Is there a complete gap above band 1 of a rectangular lattice with plane group pm?

An atom in the infinite continuum has H = −∇² + V with

V = −3 sin y + 3 cos x cos y − 2.5 cos x sin y.

The coordinates are the phases bᵢ·r of the cell's reciprocal basis, so ∇² = ∂x² + 2∂y², with energies in units of ħ²b₁²/2m. Reciprocal vectors G = (h, j) have integer entries, and |G|² = h² + 2j². Bound Δ = min E₂(k) − max E₁(k), over the whole Brillouin zone of the primitive cell.

Bounds are rounded outwards (lower ones down, upper ones up), and squared distances are rounded up. Percentages and bounds on Δ come from the printed numbers, unless marked “before rounding” or “by slope”.

Term by term V ≥ −(3×1 + 3×1 + 2.5×1) = −8.5, and subdividing the cell proves V ≥ v = −6.27. Treated as separate oscillators (uncertified), the wells give Δ ≈ 2.3.

well at (in units of π) | per primitive cell | V | curvatures κ | quanta √(2κ) | lowest level
(0, 0.66) | 1 | −6.26 | 3.63, 12.5 | 2.69, 5.00 | −2.42
(1, 0.05) | 1 | −3.04 | 2.55, 6.08 | 2.26, 3.49 | −0.17

Symmetry and time reversal leave 1/4 of the zone, a quadrilateral with corners Γ = (0, 0), X = (1/2, 0), Y = (0, 1/2) and S = (1/2, 1/2), where |k|² ≤ 3/4. Plane waves up to a cutoff give upper bounds. On the rest H(k) ≥ d(G) = (|G| − |k|max)² − 6.27. If every d exceeds −0.7, subtracting Σ V|G⟩⟨G|V/(d + 0.7) over them (Schur) gives a lower matrix, whose levels below −0.7 are lower bounds at every k. Where a coarse search puts the edges, the two matrices give:

G² up to | waves | least d | E₁ at S | E₂ at X
4 | 11 | (√6 − 0.866)² − 6.27 ≈ −3.8 | ≤ −2.18, no lower bound | ≤ −0.81, no lower bound
11 | 27 | (√12 − 0.866)² − 6.27 ≈ 0.5 | [−3.58, −2.70] | [−1.73, −1.07]
22 | 51 | (√24 − 0.866)² − 6.27 ≈ 10.0 | [−2.7828, −2.7811] | [−1.11884, −1.11802]
44 | 101 | (√48 − 0.866)² − 6.27 ≈ 30.5 | [−2.78215, −2.78214] | [−1.11846, −1.11845]

With 101 waves, the symmetry points and corners show that Δ ≤ −1.11 + 2.79 = 1.68:

k | levels for V = 0 | E₁ | E₂
Γ | 0, 1 (×2) | [−2.80, −2.79] | [−0.85, −0.84]
X | 1/4 (×2) | [−2.79, −2.78] | [−1.12, −1.11]
Y | 1/2 (×2) | [−2.79, −2.78] | [−0.83, −0.82]
S | 3/4 (×4) | [−2.79, −2.78] | [−1.09, −1.08]

In between, use that H(k) − |k|² is affine in k. Cut the domain into six cells and freeze the lowest state of each centre. Its energy is at least E₁ and convex in k, so the corners prove E₁ ≤ −2.70:

corners | top Ritz value there
Γ, (0, 1/4), (1/4, 1/4) | −2.73, −2.76, −2.74
Γ, X, (1/4, 1/4) | −2.71, −2.70, −2.73
(0, 1/4), Y, (1/4, 1/4) | −2.76, −2.72, −2.74
(1/4, 1/4), Y, S | −2.73, −2.71, −2.70
(1/4, 1/4), X, (1/2, 1/4) | −2.74, −2.72, −2.76
(1/4, 1/4), (1/2, 1/4), S | −2.74, −2.76, −2.71

For E₂, cut the domain afresh, and in each cell add to the lower matrix a large multiple of the projector on the centre's lowest state. That has rank one, so the least eigenvalue μ is still at most E₂. For any point c, μ − |k − c|² is concave in k, so its least value at the corners bounds the whole cell. With rounded entries this gives E₂ ≥ −1.16:

corners | μ there | c | squared distance to c | least difference
Γ, Y, (1/4, 1/4) | −0.85, −0.83, −1.04 | (1/4, 1/4) | 0.19, 0.19, 0 | −1.04
Γ, (1/4, 0), (1/4, 1/4) | −0.87, −1.04, −1.02 | (0.25, 0.1) | 0.09, 0.02, 0.05 | −1.07
(1/4, 0), X, (1/4, 1/4) | −1.04, −1.15, −1.02 | (0.46, 0.04) | 0.05, 0.01, 0.14 | −1.16
(1/4, 1/4), Y, S | −1.02, −0.88, −1.13 | (0.45, 0.45) | 0.12, 0.21, 0.01 | −1.14
(1/4, 1/4), X, (1/2, 1/4) | −1.04, −1.13, −1.11 | (0.5, 0.11) | 0.11, 0.03, 0.04 | −1.16
(1/4, 1/4), (1/2, 1/4), S | −1.04, −1.11, −1.09 | (0.5, 0.36) | 0.09, 0.03, 0.04 | −1.14

Conversely, E₁ ≥ −2.78215 at S and E₂ ≤ −1.11845 at X, so Δ ≤ 1.66370. The slack is the distance to that, as a share of its size. Now bisect the worst cell repeatedly, each half keeping its parent's bound if that is better. Here the corner values and distances aren't rounded. For comparison, the last column uses only that √(E + 6.27) has slope at most 1 in k, with at least as many cells.

cells | max E₁ ≤ | min E₂ ≥ | Δ ≥ | slack | time | Δ ≥, by slope
2 + 2 | −2.53 | −1.26 | 1.27 | 24% | 27 ms | −2.43
6 + 6 | −2.70 | −1.15 | 1.55 | 6.8% | 0.1 s | −0.55
24 + 24 | −2.762 | −1.119 | 1.643 | 1.2% | 0.4 s | 0.56
100 + 24 | −2.7788 | −1.1187 | 1.6601 | 0.22% | 0.8 s | 1.13
400 + 24 | −2.78213 | −1.11867 | 1.66346 | 0.014% | 2.1 s | 1.42

So 1.66346 ≤ Δ ≤ 1.66370, and the gap is complete. Before rounding, the cutoff's uncertainty in the two levels behind the upper bound makes up 3.0% of this interval. Discarding the cells whose bounds rule them out puts the maximum within 0.12 of S and the minimum within 0.032 of X, up to symmetry, so the gap is indirect. The oscillator estimate is about 1.4 times the gap.

The same proof at other depths gives:

V scaled by | max E₁ | min E₂ | Δ
0.25 | [0.07, 0.08] | [0.14, 0.15] | [0.06, 0.08]
0.5 | [−0.77, −0.76] | [−0.16, −0.15] | [0.60, 0.62]
0.75 | [−1.74, −1.73] | [−0.58, −0.57] | [1.15, 1.17]
1 | [−2.78215, −2.78213] | [−1.11867, −1.11845] | [1.66346, 1.66370]